Six impenetrable particles of unequal masses

Point particles of masses 1, 4, 1, 4, 4 and 3 keep that order in a hard box of length 1. H = −Σ(1/mᵢ)∂ᵢ², and ψ vanishes at every contact, so this is a billiard in a 6-simplex. Bound its ground energy E, in units of π².

Bounds are rounded outwards (lower ones down, upper ones up). Percentages come from the printed bounds.

Equal masses m are free fermions with E = 91/m, and adding mass lowers E, so 91/4 ≤ E ≤ 91.

Let s₀, …, s₆ be the gaps. Their product φ is positive, and its local energy Hφ/φ, whose minimum is a lower bound (Barta), is 2/(s₀s₁) + 1/(2s₁s₂) + 2/(s₂s₃) + 1/(2s₃s₄) + 1/(2s₄s₅) + 2/(3s₅s₆). Apply AM–GM with the weights (8, 2, 7, 3, 3, 5)/28. The resulting monomial is least at s = (8, 10, 9, 10, 6, 8, 5)/56, so π²E ≥ 8×28³/(5⁵·6⁶·7⁷·8²⁶·9⁹·10²⁰·12⁶·15⁵)^(1/28), or E ≥ 27.96.

Dropping the kinetic energy of every (k + 1)-th particle turns it into a wall that may stand anywhere. A block between walls costs e/length², and by Hölder the blocks together cost at least (Σ∛e)³. Unequal blocks are triangles and tetrahedra, certified by finite elements. Their e and all cube roots are rounded down.

k | frozen particles | blocks' masses and e | cost
1 | 1, 3, 5 | (4) 1/4; (4) 1/4; (3) 1/3 | (0.629 + 0.629 + 0.693)³ ≥ 7.426
1 | 2, 4, 6 | (1) 1; (1) 1; (4) 1/4 | (1 + 1 + 0.629)³ ≥ 18.17
2 | 1, 4 | (4, 1) 2.812; (4, 3) 1.450 | (1.411 + 1.131)³ ≥ 16.42
2 | 2, 5 | (1) 1; (1, 4) 2.812; (3) 1/3 | (1 + 1.411 + 0.693)³ ≥ 29.90
2 | 3, 6 | (1, 4) 2.812; (4, 4) 5/4 | (1.411 + 1.077)³ ≥ 15.40
3 | 1, 5 | (4, 1, 4) 6.027; (3) 1/3 | (1.819 + 0.693)³ ≥ 15.85
3 | 2, 6 | (1) 1; (1, 4, 4) 6.327 | (1 + 1.849)³ ≥ 23.12
3 | 3 | (1, 4) 2.812; (4, 4, 3) 3.888 | (1.411 + 1.572)³ ≥ 26.54
3 | 4 | (1, 4, 1) 10.34; (4, 3) 1.450 | (2.178 + 1.131)³ ≥ 36.23

Each particle moves in k of its k + 1 rows, so E ≥ 7.426 + 18.17 ≥ 25.59, E ≥ (16.42 + 29.90 + 15.40)/2 ≥ 30.86 and E ≥ (15.85 + 23.12 + 26.54 + 36.23)/3 ≥ 33.91. From above, try Πsᵃ, with a power a for each gap.

gap | adjacent Σ1/m | a | Σ(1/m)/(2a − 1) | mean s
s₀ | 1 | 3/2 | 1/2 | 4/26 = 0.154
s₁ | 1 + 1/4 = 5/4 | 3/2 | 5/8 | 4/26 = 0.154
s₂ | 1/4 + 1 = 5/4 | 3/2 | 5/8 | 4/26 = 0.154
s₃ | 1 + 1/4 = 5/4 | 3/2 | 5/8 | 4/26 = 0.154
s₄ | 1/4 + 1/4 = 1/2 | 5/4 | 1/3 | 3.5/26 = 0.135
s₅ | 1/4 + 1/3 = 7/12 | 5/4 | 7/18 | 3.5/26 = 0.135
s₆ | 1/3 | 1 | 1/3 | 3/26 = 0.115

With Σ(2a + 1) = 26 and the fourth column's sum, Dirichlet's integral gives π²E ≤ 25×24×(247/72)/4. A polynomial factor improves on it:

degree | terms | E ≤ | excess over 36.23 | time
0 | 1 | 52.14 | 44% | 5 ms
1 | 7 | 51.21 | 41% | 6 ms
2 | 28 | 46.80 | 29% | 7 ms
3 | 84 | 45.65 | 26% | 10 ms

So 36.23 ≤ E ≤ 45.65, where the lower bound is the cost of freezing particle 4, since each row is a bound by itself. The last trial state has the mean gaps (0.151, 0.163, 0.165, 0.165, 0.123, 0.127, 0.106).